Hydrogen in a hard sphere with a cubic field

In atomic units and without spin, H = ½p² − 1/r − 0.05(x⁴ + y⁴ + z⁴ − 3x²y² − 3y²z² − 3z²x²) in the continuum ball r < 3, with ψ = 0 at its wall. Enclose E, the lowest level with L_z ≡ 2 mod 4, odd parity in y and even parity in z. Levels are counted within that sector.

Bounds are rounded outwards (lower ones and floors down, upper ones up). Gaps come from the printed numbers.

Split off U = −0.05(x⁴ + y⁴ + z⁴ − 3x²y² − 3y²z² − 3z²x²), which is at least −4.05 in the ball. The rest separates, and local energies bound its first levels:
level | orbital (m) | at least | with U = −4.05
1 | 3d (2) | 1.292 | −2.758
2 | 5g (2) | 3.237 | −0.813
3 | 4d (2) | 3.909 | −0.141
4 | 7i (2) | 5.689 | 1.639
5 | 7i (6) | 5.689 | 1.639
6 | 6g (2) | 7.028 | 2.978
7 | 5d (2) | 7.657 | 3.607
8 | 9l (2) | 8.657 | 4.607

Try f = r²(3 − r)Y(2, 2), where Y(ℓ, m) are normalized spherical harmonics with Condon–Shortley signs, taken real and going as sin mφ.
  (x⁴ + y⁴ + z⁴ − 3x²y² − 3y²z² − 3z²x²)Y(2, 2) = r⁴[−(4/21)Y(2, 2) − (20√3/231)Y(4, 2) + (5√10010/2002)Y(6, 6) + (5√182/462)Y(6, 2)], and ⟨r⁴⟩ = 3402/143.
With ⟨½p²⟩ = 2 and ⟨1/r⟩ = 1/2, E ≤ 2 − 0.5 + 162/715 ≤ 1.727, and the variance is 2.289. Temple's bound E ≥ ⟨H⟩ − variance/(ρ − ⟨H⟩) needs a floor ρ under level 2 but above ⟨H⟩, and −0.813 is too low.

To raise it, replace U by sU − 4.05(1 − s), so that every level rises with s. A floor ρ for one level then stays valid at larger s. There, each negative root of (H − ρ)v = μ(H − ρ)²v in a basis gives a floor ρ + 1/μ for one of the levels below (Lehmann). With 100 polynomials, and each s chosen beforehand from their Ritz values:
s | floor used | new floors, from level 1 | seconds, given the matrices
0.2 | 4.607 for level 8 | −1.917, 0.050, 0.699, 2.395, 2.479, 3.831, 4.449 | 0.004
0.3 | 4.449 for level 7 | −1.498, 0.480, 1.118, 2.773, 2.898, 4.255 | 0.003
0.6 | 4.255 for level 6 | −0.245, 1.762, 2.371, 3.903, 4.149 | 0.003
0.65 | 4.149 for level 5 | −0.037, 1.975, 2.579, 4.091 | 0.003
1 | 4.091 for level 4 | 1.415, 3.449, 4.030 | 0.003
With ρ = 3.449 as the floor for level 2, the single function f gives about 1.7266 − 2.289/1.722, so E ≥ 0.3. Two orthogonal functions, each normalized, do better:
function | row of H | row of H² | coefficient
r²(3 − r)Y(2, 2) | 1.7266, 0.9849 | 5.2706, 11.6822 | 20
r²(3 − r)(r − 21/10)Y(2, 2) | 0.9849, 4.9638 | 11.6822, 47.6333 | −5
That mixture has ⟨H⟩ ≈ 617.755/425 ≈ 1.4535, ⟨H²⟩ ≈ 962.6325/425 ≈ 2.2650 and variance 0.152, so 1.377 ≤ E ≤ 1.454.

Lehmann's lower bound is Temple's for the best mixture. Here it and Ritz's upper bound use polynomials in r, x, y and z that vanish at the wall, and Δ ≈ 2.03 is the distance to level 2.
degree | functions | Lehmann from 3.449 | Ritz | gap/Δ | seconds, given the matrices
3 | 1 | 0.3 | 1.8 | 0.74 | 0.002
4 | 2 | 1.377 | 1.451 | 0.036 | 0.002
5 | 4 | 1.390 | 1.442 | 0.026 | 0.002
6 | 6 | 1.396 | 1.439 | 0.021 | 0.002
7 | 10 | 1.402 | 1.423 | 0.010 | 0.002
9 | 20 | 1.41503 | 1.41586 | 4.1e-4 | 0.003
11 | 35 | 1.41538 | 1.41569 | 1.5e-4 | 0.003
13 | 56 | 1.4156336 | 1.4156409 | 3.6e-6 | 0.004
16 | 100 | 1.41564002 | 1.41564021 | 9.4e-8 | 0.006
The first floor, −0.813, is below E itself.

The best function has ⟨x⁴ + y⁴ + z⁴ − 3x²y² − 3y²z² − 3z²x²⟩ ≈ −1.69 (f has −4.53), and its largest weights are 0.9890 on Y(2, 2), 0.0052 on Y(4, 2), 0.0046 on Y(6, 6), 0.0011 on Y(6, 2) and 3.6e-5 on Y(8, 6) (uncertified).

Scaling the applied field:
factor | steps in s | level 2's floor before | after | lower | upper
0.1 | 1 | 2.832 | 3.264 | 1.30849 | 1.30850
0.3 | 1 | 2.022 | 3.315 | 1.33760 | 1.33761
0.7 | 3 | 0.402 | 3.402 | 1.38677 | 1.38678
1 | 5 | −0.813 | 3.449 | 1.41564 | 1.41565
1.3 | 6 | −2.028 | 3.478 | 1.43730 | 1.43731